Zero-point energy of ³²S¹⁹F from local energies

The ²Π state of ³²S¹⁹F, not rotating and with electron spin ignored, is modelled in cm⁻¹ on the whole line by

H = −5.107 d²/dx² + V, V = 34560y² − 200y³ + 2200y⁴, y = 1 − e⁻ˣ < 1.

Here x = 1.9(r − 1.604) for a bond length r in Å, and the reduced mass 11.917 u gives the kinetic coefficient K = 5.107. V was fitted to CCSD(T)/def2-TZVPP energies from 1.41 to 1.95 Å (rms error 2 cm⁻¹ about its unrounded minimum) and made to keep a single well outside that range; the rounded numbers define H.

Enclose the lowest eigenvalue E₀, and test the spectroscopic formulas for ³²S¹⁹F against it. All claims are about this model, not about experiment.

Bounds, including any figure marked "at least", are rounded outwards (lower ones down, upper ones up). Slacks and percentages come from the printed numbers.

Expanding, V = 34560(x² − 1.006x³ + 0.6557x⁴ + …). Perturbation theory then gives levels Y₀₀ + ωₑ(v + ½) − ωₑxₑ(v + ½)², with ωₑ = 2√(5.107·34560) = 840.23311, ωₑxₑ = 4.66400 and Dunham's constant Y₀₀ = 0.12557.

A Morse curve D(y − η)² has levels (2v + 1)√(KD)(1 − η) − K(v + ½)². With D = 34580 and η = 1.6×10⁻⁵, V minus that curve is about −8.852×10⁻⁶ + 1.107y − 20y² − 200y³ + 2200y⁴, which is at least −0.07 (lowest at y = 0.101). So

E₀ ≥ √(5.107·34580)·0.999984 − 5.107/4 − 0.07 ≥ 418.88.

For A = d/dx + W(y), H = K A†A + U with U = V − KW² + K(1 − y)dW/dy, so E₀ ≥ min U. A linear W repeats the Morse comparison. A term wy² in W would cancel the −200y³ at w ≈ −0.238, and keeps U bounded below for |w| < √(2200/5.107) = 20.8. Take

W = −0.5029 + 82.3y − 0.24y²,
U ≈ 419.014 − 0.01358y − 29.97y² + 1.747y³ + 2200y⁴.

U has minima 418.913 at y = −0.083 and 418.912 at y = 0.082, so E₀ ≥ 418.91. That removes 15% of the Morse bound's slack. It is still 0.16 under the best upper bound below, 419.074775. In an uncertified grid solution the discarded K⟨A†A⟩ accounts for 0.00016 cm⁻¹, and the rest is the mean of U above the bound.

From above, take φ = exp(−81.9x − 82.4e⁻ˣ). Integrating by parts, 164.8⟨yⁿ⁺¹⟩ = (1 − n)⟨yⁿ⟩ + n⟨yⁿ⁻¹⟩, so ⟨y⟩ = 0.006068, ⟨y²⟩ = 0.00606796117, ⟨y³⟩ = 3.682×10⁻⁵ and ⟨y⁴⟩ = 0.000110014. The kinetic energy is 5.107·81.9/2, and

E₀ ≤ ⟨H⟩ ≈ 209.131650 + 209.708738 − 0.007364 + 0.242030, at most 419.07506.

The local energy Hφ/φ ≈ 419.54 − 115.3y² − 200y³ + 2200y⁴ has variance σ² = 0.46500. Also V ≥ 34600y² − 1, which puts E₁ above 1248. Temple's inequality, E₀ ≥ ⟨H⟩ − σ²/(E₁ − ⟨H⟩), then lowers ⟨H⟩ by 0.46500/(1248 − 419.07506) ≈ 0.000561, to E₀ ≥ 419.07449.

Now multiply φ by a polynomial F(y). Any positive ψ gives Barta's bound E₀ ≥ min Hψ/ψ, which is the factorization with W = −ψ′/ψ; a linear program chooses F for it. Temple's bound uses the F of lowest energy (Ritz's). Each slack is the distance below 419.074775, relative to the anharmonic shift |E₀ − ωₑ/2| = 1.04.

degree ≤ | Barta | slack | Temple | slack | Ritz (upper) | time
0 | 416.8 | 219% | 419.07449 | 0.027% | 419.07506 | 100 ms
2 | 418.85 | 22% | 419.07448 | 0.028% | 419.074870 | 400 ms
4 | 418.92 | 15% | 419.074770 | 0.00048% | 419.074775 | 500 ms
6 | 419.0722 | 0.25% | 419.074774 | 9.6×10⁻⁵% | 419.074775 | 600 ms
8 | 419.07460 | 0.017% | 419.074774 | 9.6×10⁻⁵% | 419.074775 | 900 ms

Barta's certificate for degree ≤ 4 is F = 1 + 0.0031y + 0.055y² + 0.126y³ + 0.03y⁴. Its local energy dips to 418.928 at y = −0.074 and 418.927 at y = 0.068, while φ has an rms width of 0.078 in y. Sturm's theorem shows that neither F nor (H − 418.92)(Fφ)/φ has a root with y ≤ 1.

Barta's bound passes Temple's for φ alone at degree 8. For ³²S¹⁹F the best enclosure is 419.074774 ≤ E₀ ≤ 419.074775 cm⁻¹. Hence ωₑ/2 = 420.12 is too high by at least 1.0, ωₑ/2 − ωₑxₑ/4 = 418.951 is too low by at least 0.12 and ωₑ/2 − ωₑxₑ/4 + Y₀₀ = 419.07613 is too high by at least 0.0013.

Gaps and ratios use the printed bounds unless stated. Intermediate decimals and uncertified values are each rounded from full precision, but the tested formulas use the printed constants. The final lower bound is the table's at degree 6, and the worked certificates are lower rungs.